Squares of differential operators for a quartic dispersion

(a) On the line, with p = −i d/dx, let H = p⁴ + 3px²p + (1/2)p² + 6x². Enclose E₀, the infimum of ⟨H⟩.
(b) As in (a), with H = p⁴ + 3px²p + 6p² + 6x².

Bounds are rounded outwards (lower ones down, upper ones up). Gaps and percentages come from the rounded numbers as printed.

(a) H is real, so take ψ real. Products are reduced by parts: ∫fψψ′ = −½∫f′ψ², ∫fψ′ψ″ = −½∫f′ψ′² and ∫fψψ″ = ∫(½f″ψ² − fψ′²).

The squares
  ‖ψ″ + ψ‖² = ⟨p⁴ − 2p² + 1⟩
  3‖xψ′‖² = ⟨3px²p⟩
  (5/2)‖ψ′ + (38/25)xψ‖² = ⟨(5/2)p² + (722/125)x² − 19/5⟩
  (28/125)‖xψ‖² = ⟨(28/125)x²⟩
add up to ⟨H − 14/5⟩, so E₀ ≥ 14/5 = 2.8.

Mixing xψ′ into the squares does better:
  ‖ψ″ + (5/3)xψ′ + (4/3)ψ‖² = ⟨p⁴ + (25/9)px²p − (13/3)p² − 4/9⟩
  (2/9)‖xψ′ + (1/2)ψ‖² = ⟨(2/9)px²p − 1/18⟩
  (29/6)‖ψ′ + (32/29)xψ‖² = ⟨(29/6)p² + (512/87)x² − 16/3⟩
  (10/87)‖xψ‖² = ⟨(10/87)x²⟩
These add up to ⟨H − 35/6⟩, so E₀ ≥ 35/6 > 5.83.

The state e^(−2x²/3) has ⟨p⁴⟩ = 4/3, ⟨px²p⟩ = 3/4, ⟨p²⟩ = 2/3 and ⟨x²⟩ = 3/8, so E₀ ≤ 4/3 + 9/4 + 1/3 + 9/4 = 37/6 < 6.17.

So 5.83 ≤ E₀ ≤ 6.17, a gap of 7.4% of the height above the least value of H's Weyl symbol (4.59). Numerically (uncertified) E₀ ≈ 6.087. On the same scale the lower bounds 2.80 and 5.83 miss it by 72% and 5.6%, and the upper by 1.8%.

(b) The squares
  ‖ψ″ + (3/5)ψ‖² = ⟨p⁴ − (6/5)p² + 9/25⟩
  3‖xψ′‖² = ⟨3px²p⟩
  (36/5)‖ψ′ + (8/9)xψ‖² = ⟨(36/5)p² + (256/45)x² − 32/5⟩
  (14/45)‖xψ‖² = ⟨(14/45)x²⟩
add up to ⟨H − 151/25⟩, so E₀ ≥ 151/25 = 6.04.

Mixing xψ′ into the squares does better:
  ‖ψ″ + (13/8)xψ′ + (5/4)ψ‖² = ⟨p⁴ + (169/64)px²p − (33/8)p² − 15/32⟩
  (23/64)‖xψ′ + (14/23)ψ‖² = ⟨(23/64)px²p − 63/736⟩
  (81/8)‖ψ′ + (62/81)xψ‖² = ⟨(81/8)p² + (961/162)x² − 31/4⟩
  (11/162)‖xψ‖² = ⟨(11/162)x²⟩
These add up to ⟨H − 191/23⟩, so E₀ ≥ 191/23 > 8.30.

The state e^(−3x²/8) has ⟨p⁴⟩ = 27/64, ⟨px²p⟩ = 3/4, ⟨p²⟩ = 3/8 and ⟨x²⟩ = 2/3, so E₀ ≤ 27/64 + 9/4 + 9/4 + 4 = 571/64 < 8.93.

So 8.30 ≤ E₀ ≤ 8.93, a gap of 8.6% of the height above the least value of H's Weyl symbol (7.29). Numerically (uncertified) E₀ ≈ 8.787. On the same scale the lower bounds 6.04 and 8.30 miss it by 38% and 6.7%, and the upper by 2.0%.